Forces and potentials from energy bounds for ¹Σ⁺ and ³Σ⁺ in HeH₃³⁺ (line, R = 1 bohr)

Two electrons move in the continuum around fixed nuclei: H(1), He, H(2) and H(3) lie on a line in that order, with spacing R, where R = 1. In atomic units Ĥ = h₁ + h₂ + 1/r₁₂, with h = −∇²/2 − 1/r_H(1) − 2/r_He − 1/r_H(2) − 1/r_H(3). Energies omit the nuclear repulsion, 1/1 + 2·2/1 + 1/2 + 2/2 + 1/3 ≈ 6.833. The point group is C∞v, of whose rotations about the z axis only multiples of 45° are used to sort the states. In each of the sectors ¹Σ⁺ (totally symmetric) and ³Σ⁺, the levels are E₀ ≤ E₁ ≤ …, with each multiplet counted once. What does an enclosure of E₀ prove about the exact state?

Bounds are rounded outwards (lower ones and ρ down, upper ones up), and the factor 2λ + 2c − s is rounded up. Relative widths come from the printed numbers.

Certified lower bounds on the levels of h include −4.487 (1σ), −2.963 (2σ), −2.107 (3σ) and −1.562 (4σ). Their sums bound the levels of Ĥ, as the repulsion is positive. Bazley's projection, 1/r₁₂ ≥ (Q r₁₂ Q)⁻¹ with Q spanned by the pairs of 37 orbitals, restores part of it:

sector | some low configurations without repulsion | Bazley's E₀ ≥ | Bazley's E₁ ≥
¹Σ⁺ | (1σ)² −8.974, 1σ 2σ −7.450, 1σ 3σ −6.594 | −7.859 | −6.640
³Σ⁺ | 1σ 2σ −7.450, 1σ 3σ −6.594, 1σ 4σ −6.049 | −6.829 | −6.026

A normalized ψ of K correlated Gaussians has λ = ⟨Ĥ⟩ and r = (Ĥ − λ)ψ. Even with half its kinetic energy, h is certified to stay above −6.9. So with T the electrons' kinetic energy and any s > 0, Ĥ + c ≥ (T + s)/2 for c = 13.8 + s/2. Given ρ ≤ E₁ and μ ≥ ⟨r|(Ĥ + c)⁻¹|r⟩, the weighted Temple inequality bounds λ − E₀ by ε = μ(ρ + c)/(ρ − λ). Where Bazley's bound on E₀ is closer, ε is the distance to that. The part χ of ψ orthogonal to the exact state lies above ρ and has ⟨χ|Ĥ − E₀|χ⟩ ≤ ε, so ‖χ‖² ≤ b = ε/(ρ − λ) and ⟨χ|T|χ⟩ ≤ τ = 2ε + (2λ + 2c − s)b. By hydrogen's inequality ⟨χ|1/r|χ⟩ ≤ ‖χ‖‖∇χ‖, its 1/r₁₂ is at most √(bτ), and its Σ1/r over both electrons twice that. For an operator A ≥ 0, √⟨A⟩ obeys the triangle inequality, so the exact mean lies between the two values (√⟨ψ|A|ψ⟩ ± √⟨χ|A|χ⟩)², once the larger is divided by 1 − b. Each step is rounded outwards, with μ covering the rounding of λ, and each ± has one more unit in its last digit for the rounding of the root before it.

¹Σ⁺ has ρ = −6.64, s = 2 and c = 14.8. Some smaller bases give:

K | λ | μ | ε | b | τ | √(T in ψ) ± √τ | exact T
32 | −7.7865 | 0.00506 | 0.0361 | 0.0315 | 0.452 | 1.900 ± 0.674 | [1.5, 6.9]
64 | −7.78814 | 0.000688 | 0.00489 | 0.00426 | 0.0611 | 1.900 ± 0.249 | [2.7, 4.7]
128 | −7.788373 | 6.40×10⁻⁵ | 0.000455 | 0.000397 | 0.00569 | 1.9002 ± 0.0756 | [3.32, 3.91]

At K = 256 (62 s), λ = −7.7883940 and μ = 6.31×10⁻⁶. Rounding up, ε = 0.0000449, b = 0.0000449/1.1483940 = 3.91×10⁻⁵, τ = 2·0.0000449 + 12.03·3.91×10⁻⁵ = 0.000561 and √(bτ) = 0.000149.

A | mean in ψ | its root ± √(bound in χ) | exact mean | relative width
T | 3.61097 | 1.9003 ± 0.0238 | [3.52, 3.71] | 5.3%
1/r₁₂ | 1.06175 | 1.0304 ± 0.0124 | [1.036, 1.088] | 4.9%
Σ1/r_H(1) | 1.84713 | 1.3591 ± 0.0174 | [1.800, 1.895] | 5.1%
Σ1/r_He | 3.62157 | 1.9030 ± 0.0174 | [3.55, 3.69] | 3.9%
Σ1/r_H(2) | 2.21492 | 1.4883 ± 0.0174 | [2.16, 2.27] | 5.0%
Σ1/r_H(3) | 1.15593 | 1.0751 ± 0.0174 | [1.118, 1.194] | 6.6%

³Σ⁺ has ρ = −6.026, s = 2 and c = 14.8. Some smaller bases give:

K | λ | μ | ε | b | τ | √(T in ψ) ± √τ | exact T
32 | −6.8107 | 0.00707 | 0.0183 | 0.0234 | 0.364 | 1.926 ± 0.605 | [1.7, 6.6]
64 | −6.8132 | 0.000995 | 0.0111 | 0.0142 | 0.221 | 1.926 ± 0.472 | [2.1, 5.9]
128 | −6.81355 | 0.000101 | 0.00113 | 0.00144 | 0.0224 | 1.926 ± 0.151 | [3.1, 4.4]

At K = 256 (58 s), λ = −6.813586 and μ = 1.32×10⁻⁵. Rounding up, ε = 0.000148, b = 0.000148/0.787586 = 0.000188, τ = 2·0.000148 + 13.98·0.000188 = 0.00293 and √(bτ) = 0.000743.

A | mean in ψ | its root ± √(bound in χ) | exact mean | relative width
T | 3.71047 | 1.9263 ± 0.0543 | [3.50, 3.93] | 12%
1/r₁₂ | 0.60501 | 0.7778 ± 0.0274 | [0.563, 0.649] | 14%
Σ1/r_H(1) | 1.67359 | 1.2937 ± 0.0387 | [1.57, 1.78] | 13%
Σ1/r_He | 2.79405 | 1.6715 ± 0.0387 | [2.66, 2.93] | 9.7%
Σ1/r_H(2) | 2.24341 | 1.4978 ± 0.0387 | [2.12, 2.37] | 11%
Σ1/r_H(3) | 1.62397 | 1.2744 ± 0.0387 | [1.52, 1.73] | 13%

The total energy E is E₀ ∈ [λ − ε, λ] plus the centres' own [6.8333, 6.8334]. The virial theorem gives the force on a uniform stretch, −R dE/dR = E + ⟨T⟩:

state | E | E + ⟨T⟩ | dE/dR | the frame tends to
¹Σ⁺ | [−0.9552, −0.9549] | [2.5648, 2.7551] | [−2.76, −2.56] | expand
³Σ⁺ | [0.0195, 0.0199] | [3.5195, 3.9499] | [−3.95, −3.51] | expand

The exact means are ordered (with overlapping ones in braces) as follows.
T: {³Σ⁺, ¹Σ⁺}
1/r₁₂: ³Σ⁺ < ¹Σ⁺
Σ1/r_H(1): ³Σ⁺ < ¹Σ⁺
Σ1/r_He: ³Σ⁺ < ¹Σ⁺
Σ1/r_H(2): {³Σ⁺, ¹Σ⁺}
Σ1/r_H(3): ¹Σ⁺ < ³Σ⁺